A donor in a flat parabolic wire and a perpendicular magnetic field

The confinement has ω_x = 1, and B = 1 lies along z. In effective atomic units and without spin, H = ½(p + A)² + ½x² − 1/r, with A = (0, x). Enclose E, the second level with odd parity under (x, y) → (−x, −y), in the 2D continuum.

Bounds, including intermediate ones, are rounded outwards (lower ones down, upper ones up). Gaps and percentages come from the printed numbers.

Expanded, H = H₀ − 1/r with H₀ = ½p² + x² + x p_y. Its normal modes have Ω⁴ − 2Ω² = 0, or Ω = 0 and 1.4142. So its spectrum in the sector starts at E₀ ≈ 0.7071.

Giving 0.245p² to the attraction puts its level n = 3/2 at −(2/9)/0.49. Then H₀ − 0.245p² has Ω⁴ − 1.02Ω² = 0, or Ω = 0 and 1.00995, so it's at least 0.5049. Together, E ≥ 0.0513.

To prove E ≥ ε, show that H − ε has at most one negative eigenvalue. For a share t of the kinetic energy, write H − ε = [t(p² + λ²)/2 − 1/r] + W. The bracket is diagonal in the Sturmians, which are Coulomb functions with the common exponent λ and ⟨1/r⟩ = 1. Its entries are tλn − 1, with n = radial nodes + |m| + ½, so only the first few are negative. If W ≥ 0, then W ≥ WP(PWP)⁻¹PW for any projector P (Aronszajn), and with P on a few Sturmians that leaves a finite matrix. For one function φ, with w = ⟨s, Wφ⟩ on each Sturmian s, the determinant changes sign, so that one negative eigenvalue is lifted, if ⟨φ, Wφ⟩ + Σw²/(tλn − 1) < 0. Sturmians left out of a table have w = 0.

Take t = 0.21, λ = 2 and ε = 0.2. Then H₀ − 0.105p² has Ω⁴ − 1.58Ω² = 0, or Ω = 0 and 1.25698, so it's at least 0.62849. That is at least ε + tλ²/2 = 0.62, so W ≥ 0. For the single Sturmian φ with n, m = 3/2, 1,
  Wφ = [2.37/r − 2.2 + x² + x p_y]φ.
The table has each operator's element between s and φ at λ = 1. By scaling, w is their sum with the weights −2.2/2 = −1.1, 1/2³ = 0.125 and 1/2 = 0.5, plus 2.37 for s = φ.
s (n, m) | overlap | x² | x p_y | w | tλn − 1 | w²/(tλn − 1)
3/2, 1 | 3/2 | 15/4 | 3/4 | 1.564 | −0.37 | −6.611
3/2, −1 | 0 | 15/8 | 0 | 0.2344 | −0.37 | −0.1485
5/2, 1 | −√3/2 | −15√3/4 | −√3/4 | −0.07578 | 0.05 | 0.1149
5/2, −1 | 0 | −15√3/8 | √3/4 | −0.1894 | 0.05 | 0.7174
7/2, 1 | 0 | 15√6/8 | 0 | 0.5741 | 0.47 | 0.7013
7/2, −1 | 0 | 15√6/16 | −√6/8 | 0.1340 | 0.47 | 0.03820
7/2, 3 | 0 | 21√10/16 | 3√10/8 | 1.112 | 0.47 | 2.631
9/2, 1 | 0 | −3√10/8 | 0 | −0.1482 | 0.89 | 0.02468
9/2, −1 | 0 | −3√10/16 | 0 | −0.07412 | 0.89 | 0.0062
9/2, 3 | 0 | −3√70/16 | 0 | −0.1961 | 0.89 | 0.04321
The last column and ⟨φ, Wφ⟩ = 1.564 add up to −0.92 < 0. That lifts one of the two negative eigenvalues, so E ≥ 0.2.

Now P takes all Sturmians with n ≤ N. The upper bound is Rayleigh–Ritz's in the same shells, with its own λ, and both are checked in interval arithmetic.
N | functions | λ | t | lower | upper | gap/binding | seconds, given λ
3/2 | 2 | 2 | 0.21 | 0.20 | 1.9 | 9.7 | 0.01
5/2 | 4 | 1.6 | 0.22 | 0.34 | 1.7 | 7.8 | 0.01
7/2 | 8 | 2 | 0.14 | 0.37 | 1.13 | 4.4 | 0.01
11/2 | 18 | 1.5 | 0.17 | 0.452 | 0.77 | 1.8 | 0.01
15/2 | 32 | 1.2 | 0.212 | 0.472 | 0.65 | 1.0 | 0.02
21/2 | 60 | 1.2 | 0.192 | 0.492 | 0.584 | 0.53 | 0.04
29/2 | 112 | 2 | 0.083 | 0.511 | 0.549 | 0.22 | 0.04
41/2 | 220 | 2.5 | 0.053 | 0.522 | 0.5353 | 0.076 | 0.1
57/2 | 420 | 3 | 0.036 | 0.5304 | 0.53292 | 0.014 | 0.4
73/2 | 684 | 3 | 0.0359 | 0.53240 | 0.53274 | 0.0019 | 3
With E₀ ≈ 0.707107, the binding energy obeys 0.17436 ≤ E₀ − E ≤ 0.17471, and relative gaps use its lower end. The earlier lower bounds fall short of the best upper one by 276% (shared kinetic energy) and 191% (one-function projection).

Keeping only the lowest angular momenta, at N = 41/2 and the same λ, with t searched afresh:
max abs(m) | its weight in ψ at N = 73/2 (uncertified) | lower | upper
1 | 0.4462 | 0.28 | 1.7
3 | 0.3101 | 0.43 | 0.85
5 | 0.1377 | 0.473 | 0.70
7 | 0.0597 | 0.490 | 0.623
9 | 0.0259 | 0.501 | 0.583

The best Ritz function's moments (uncertified) are ⟨1/r⟩ ≈ 0.294, ⟨x²⟩ ≈ 0.441, ⟨y²⟩ ≈ 21.5 and ⟨L_z⟩ ≈ 0.0359.

Other levels, bounded the same way:
sector | level | lower | upper | level − E ≥ | ≤
even m | 1 | −1.87623 | −1.87619 | −2.40897 | −2.40859
odd m | 1 | 0.16987 | 0.16989 | −0.36287 | −0.36251

Varying B:
B | E₀ | binding at least | at most
0.35 | 0.5297 | 0.1152 | 0.1203
0.7 | 0.6103 | 0.1424 | 0.1463
1 | 0.7071 | 0.17436 | 0.17471
1.4 | 0.8602 | 0.2235 | 0.2251